Particular solutions in a notched heptagon

The vertices are A(0, 0), B(3, 0), C(1, 1), D(6, 1), E(6, 3), F(5, 5) and G(0, 4), anticlockwise. Enclose the lowest eigenvalues of the continuum −∇² with hard walls.

Bounds are rounded outwards (lower ones down, upper ones up), and the relative error ε is rounded up.

In polar coordinates about a corner, with θ = 0 on the next side and continuous across the polygon, write [ν] = J_ν(1.03r) sin νθ. If ν is a multiple of 180°/angle, this vanishes on both adjacent sides. The sum u of the terms below solves −∇²u = 1.03²u exactly, and is fitted to be small on the walls. Every fit starts from an accurate finite-element estimate of the level.

corner | angle | terms | r, θ at (3.5, 3) | value there
A | 90° | −2.34[2] | 4.610, 40.6° | −0.3099
B | 26.57° | 1.44[6.776] | 3.041, −72.9° | −0.0049
C | 333.43° | 0.26[0.540] + 0.35[1.080] + 0.72[1.620] + 0.92[2.159] + 0.38[2.699] + 0.64[3.239] − 0.47[3.779] | 3.202, 38.7° | 1.0330
D | 90° | −2.65[2] | 3.202, 51.3° | −1.2363
E | 153.43° | 0.9[1.173] + 0.13[2.346] − 2.3[3.519] | 2.500, 63.4° | 0.6874
F | 105.26° | 0.07[1.710] − 1.78[3.420] | 2.500, 41.8° | −0.1317
G | 101.31° | 2.8[1.777] − 0.59[3.553] | 3.640, 74.1° | 0.9620

side | u at its midpoint, corner by corner | proved bound on its size along the side
AB | 0.0118 + 0.1504 − 0.0252 − 0.1776 + 0.0445 = 0.0039 | 0.018
BC | −0.4179 + 0.2114 + 0.1549 − 0.2807 + 0.3387 = 0.0064 | 0.011
CD | −0.5183 + 1×10⁻⁵ + 0.1914 + 0.2455 + 0.0830 ≈ 0.0016 | 0.011
DE | 0.4328 − 0.0188 − 0.0122 + 0.2310 − 0.6234 = 0.0094 | 0.011
EF | 0.6701 + 0.0791 − 0.2209 − 0.4174 − 0.0991 = 0.0118 | 0.019
FG | 0.110 − 0.030 + 0.351 − 0.034 − 0.410 = −0.013 | 0.029
GA | −0.014 − 0.018 + 0.246 + 0.220 − 0.414 = 0.020 | 0.022

On the disc of radius 1.65 about (3.5, 3), the angular mean of u is 1.000 J₀(1.03r), whose square integrates to 1.000²π×1.65²(J₀² + J₁²), with J₀ = 0.398 and J₁ = 0.578 at the rim. So ‖u‖ ≥ 2.05. Then ε = (wall maximum)√area/‖u‖ ≤ 0.029√22.5/2.05 ≤ 0.068, and Moler–Payne puts a level between 1.03²/(1 ± ε), in [0.99, 1.14]. It is λ₁, since finite elements prove λ₂ ≥ 1.93. Longer sums, with the wavenumber refitted, give:

terms | relative error ε | lower | upper | time
24 | 0.0080 | 1.059 | 1.078 | 0.5 s
32 | 0.0028 | 1.0654 | 1.0715 | 0.7 s
40 | 0.00089 | 1.0675 | 1.0695 | 0.8 s
48 | 0.00022 | 1.06824 | 1.06872 | 1.0 s

With one corner left out and all 40 terms placed at the others, ε is 0.67 without C (ν = 0.540), 0.020 without E (ν = 1.173), 0.0054 without F (ν = 1.710), 0.0042 without G (ν = 1.777), 0.00073 without B (ν = 6.776), 0.00068 without A (ν = 2) and 0.00068 without D (ν = 2).

Higher levels are enclosed in the same way, and numbered by finite-element bounds on their neighbours.

level | the one before ≤ | the next ≥ | ε, 48 terms | enclosure
2 | 1.07 | 3.22 | 0.00052 | 1.9487 to 1.9508
3 | 1.95 | 3.39 | 0.00087 | 3.2682 to 3.2740
4 | 3.28 | 4.29 | 0.00037 | 3.4414 to 3.4440